A two-dimensional exciton near a dielectric interface

At the distance d = 1 begins a medium with 3 times the permittivity, so v = 1/r − 0.5/√(r² + 4). In excitonic units the relative motion in the continuum plane has H = −½∇² + V, with V = −v. Enclose E, the lowest level with angular momentum m = 0.

Bounds are rounded outwards (lower ones down, upper ones up), and coefficients so as to raise the parabola. Gaps and percentages come from the printed numbers.

Near 0, v ≈ 1/r − 0.25, and far out v ≈ 0.5/r + 1/r³. Since V ≥ −1/r, the Coulomb level with no nodes, n = 1/2, gives E ≥ −1²/(2·0.5²) = −2. V is concave in r², so it lies below the parabola −1.119 + 0.3547r² that touches at r = 1.1. Its frequency is ω = √0.7094, so E ≤ −1.119 + ω ≤ −0.276.

The positive function ψ = (r + 16)^(−5.76) exp(−1.64r) has
  Hψ/ψ = V − 1.3448 + 1/r − 9.6264/(r + 16) − 19.4688/(r + 16)².
Interval arithmetic shows that this exceeds −1.78 everywhere, so by Barta's theorem E does too.
Some values, each from the unrounded v:
r | r·v | V | parabola | Hψ/ψ
0.02 | 0.995 | −49.8 | −1.12 | −1.77
0.05 | 0.988 | −19.8 | −1.12 | −1.77
0.1 | 0.975 | −9.75 | −1.12 | −1.77
0.3 | 0.926 | −3.09 | −1.09 | −1.76
0.4 | 0.902 | −2.25 | −1.06 | −1.76
0.5 | 0.879 | −1.76 | −1.03 | −1.76
0.8 | 0.814 | −1.02 | −0.892 | −1.75
1 | 0.776 | −0.776 | −0.764 | −1.75
3 | 0.584 | −0.195 | 2.07 | −1.77

Temple's E ≥ ⟨H⟩ − variance/(ρ − ⟨H⟩) needs a floor ρ under all but one level of m = 0. Counting nodes in a staircase below V gives ρ = −0.11. The trial φ = exp(−2r) has Hφ = (−2)exp(−2r) + (V + 1/r)φ, so ⟨H⟩ ≈ 2.0000 − 3.7598 = −1.7598, the first term being kinetic, with variance 1.49e-4. Subtracting 1.49e-4/1.65 gives E ≥ −1.760.

Lehmann's and Ritz's bounds from (1 + (α − 2)r)exp(−αr), with a geometric sequence of α chosen afresh in each row. The moments (uncertified) are Ritz's, and the variance is that of the mixture with the highest Temple bound. Gaps are relative to the binding at the best upper bound.
functions | first α | ratio | ⟨r⟩ | ⟨v⟩ | variance | lower | upper | gap/binding | seconds, given the α
1 | 2 | – | 0.500 | 3.76 | 1.5e-4 | −1.759904 | −1.759813 | 5.2e-5 | 0.1
2 | 1.7 | 1.2 | 0.503 | 3.74 | 2.3e-6 | −1.7598784 | −1.7598770 | 8.0e-7 | 0.02

So −1.7598784 ≤ E ≤ −1.7598770. Half of the variance comes from r < 1.3 with one function, and from r < 1.5 with 2. Relative to the binding energy, the earlier lower bounds fall short of the best upper one by 14% (Coulomb) and 1.1% (Barta).

Some low levels:
m, level | parabola | lower | upper
0, 1 | −0.276 | −1.7599 | −1.7598
1, 1 | −0.0333 | −0.0841 | −0.0840
0, 2 | −0.01403 | −0.0967 | −0.0966
2, 1 | −0.01403 | −0.0211 | −0.0210
1, 2 | −0.00783 | −0.0247 | −0.0246
0, 3 | −0.00499 | −0.0270 | −0.0269
So 2p lies at least 0.0125 above 2s, with which 1/r makes it degenerate. The first two s levels' upper bounds give binding energies in the ratio 18, against 9 for 1/r.